Extended Bose–Hubbard model on the triangular bilayer at filling 1

Each site of the infinite triangular bilayer (one layer directly above the other) holds any number of bosons, n = b†b. A site has 6 in-plane bonds and 1 interlayer bond.
H = −Σ_in-plane K_ij − Σ_interlayer K_ij + (3/2) Σ_in-plane n_i n_j + (3/2) Σ_interlayer n_i n_j + Σ u_i, with K_ij = b_i†b_j + h.c. and u = 8n(n − 1).
Bound e, the lowest energy per site at mean density ⟨n⟩ = 1.

Bounds and percentage ranges are rounded outwards (lower ends down, upper ends up), and the tail's coefficients down. Gaps and other percentages come from the printed numbers.

Anderson's bound writes H as a sum of overlapping cluster Hamiltonians h, each at least its lowest level. A chemical potential handles the density: replacing u by v = u − 6n shifts e by −6. Each h conserves N = Σ n, so small N can be diagonalized (levels at or near the minimum are rounded down, to certified floors). For the tail of large N, h is bounded by a sum of one-site floors, since ±K_ij ≤ n_i + n_j, and n_i n_j ≥ 0.
An in-plane bond has h = −K₁₂ + (3/2)n₁n₂ + (1/7)(v₁ + v₂). On |1, 1⟩, |2, 0⟩ (symmetrized) it is [−3/14, −2; −2, 4/7]. For N = 0…4 the lowest levels are 0, −1.857, −1.8597, 0.012, 3.764. For whole n the floor is (8/7)n² − 3n ≥ 3n − 54/7 on each end, so h ≥ 3N − 108/7, which is at least −0.4286 from N = 5 on.
An interlayer bond has the same h as an in-plane bond.
So e ≥ 6 + 3 × (−1.8597) + 1/2 × (−1.8597) ≥ −0.509.

For the star of bonds around a site, let h be 0.6u − 7.83n at the centre, plus the mean of 0.34u − 5.01n − 3K + 4.5n n_centre over its 6 in-plane neighbours, plus 0.06u − 0.84n − 0.5K + 0.75n n_centre for its interlayer neighbour. For N = 0…10 the lowest levels are 0, −8.072, −9.407, −10.154, −10.661, −11.01, −11.236, −11.3491, −11.3487, −11.224, −10.973, and none is below −10.602 from there to N = 30. For whole n the floor is 4.8n² − 16.13n ≥ 2n − 17.06 on the centre, (34/75)n² − 1.7884n ≥ 2n − 7.9003 on each of 6 tips and 0.48n² − 1.82n ≥ 2n − 7.6 on one tip, so h ≥ 2N − 72.0618, which is at least −10.0618 from N = 31 on. The stars add up to H with u replaced by u − 13.68n, so e ≥ 13.68 − 11.3491 ≥ 2.330.

Trial states bound e from above. The best Gutzwiller product of one-site states that was found has probabilities P(0), P(1), … ≈ 0.181, 0.647, 0.163, 0.009, <0.001, … with |⟨b⟩| = 0.87. From its unrounded amplitudes, on-site energy 3.037, neighbours' interaction 5.25 and hopping −5.283 give e ≤ 3.004. Products of clusters of 2 sites, holding all the interlayer bonds, give 2.965. Those of 3 sites, holding 1/3 of the in-plane bonds, give 2.922. Those of 4 sites, holding 5/12 of the in-plane bonds, give 2.900.

In the table, a cluster's bonds first have equal weights within a class, each with its share of its ends. Then each u, n, K_ij and n_i n_j gets its own weight. The chemical potential is optimized for every entry. Sectors up to the listed N (lower for a row's smaller clusters) are certified one by one, on symmetric states, which hold the lowest level by Perron–Frobenius. A star's rim is the bonds among its tips. An asterisk means that the tail's floor is reached, so a higher N could do better. Gaps from the reweighted bounds to 2.900 are relative to T = 5.33, the size of the hopping energy in the cluster product.
clusters | sites | N ≤ | states in the largest sector | e ≥ (equal) | e ≥ (reweighted) | gap | seconds
bonds | 2, 2 | 24 | 13 | −0.509 | −0.509 | 64% | 0.2
triangles + interlayer bonds | 3, 2 | 8 | 10 | 0.760 | 0.761 | 40% | 0.09
two triangles on one bond + interlayer bonds | 4, 2 | 13 | 168 | 1.207 | 1.267 | 31% | 0.6
stars | 8 | 30 | 53038 | 2.296 | 2.331 | 11% | 44
stars with their rims | 8 | 19 | 58627 | 1.315* | 1.648* | 23% | 28

Once averaged over the lattice's symmetries, a state has the same ⟨n⟩, ⟨u⟩ and ⟨K⟩ throughout each class, and reweighting exploits that. The optimum of the equally weighted stars has these uncertified averages:
part | averages | its best share of the class's u or K
α: 1 site of degree 7 | ⟨n⟩ = 1.00, ⟨u⟩ = 3.34 | 0.60
β: 6 sites of degree 1 | ⟨n⟩ = 1.00, ⟨u⟩ = 2.65 | 0.34
γ: 1 site of degree 1 | ⟨n⟩ = 1.00, ⟨u⟩ = 2.65 | 0.06
6 in-plane bonds α–β | ⟨K⟩ = 1.61 | 1.00
1 interlayer bond α–γ | ⟨K⟩ = 1.61 | 1.00
After reweighting, ⟨u⟩ = 3.01 on sites, ⟨K⟩ = 1.61 on in-plane bonds and ⟨K⟩ = 1.61 on interlayer bonds. Leaving the weights of n or of u unoptimized gives 2.313 or 2.296. With all weights free, also making equivalent sites agree on every P(n) up to n = 4 adds nothing visible. At the reweighted optimum (2.331) the 8-site cluster has N = 8, and P(n) ≈ 0.180, 0.648, 0.164, 0.008, <0.001, … on a site of degree 7, against 0.182, 0.645, 0.164, 0.009, <0.001, … in the cluster product. Thus 2.331 ≤ e ≤ 2.900, and the Gutzwiller bound is too high by 1.9% to 13% of T.

With the hopping scaled by s, using reweighted two triangles on one bond + interlayer bonds:
s | e ≥ | Gutzwiller e ≤ | its largest |⟨b⟩|
1/4 | 4.977 (limited by the tail) | 5.250 | 0
1/2 | 4.075 | 5.114 | 0.57
3/4 | 2.761 | 4.230 | 0.79
5/4 | −0.310 | 1.621 | 0.91
3/2 | −1.932 | 0.149 | 0.93
2 | −5.248 | −2.950 | 0.95
As e is concave in s, the true hopping energy at s = 1 is at least (−5.248 − 2.9)/1 = −8.148 and at most (2.9 − 4.977)/0.75 < −2.769.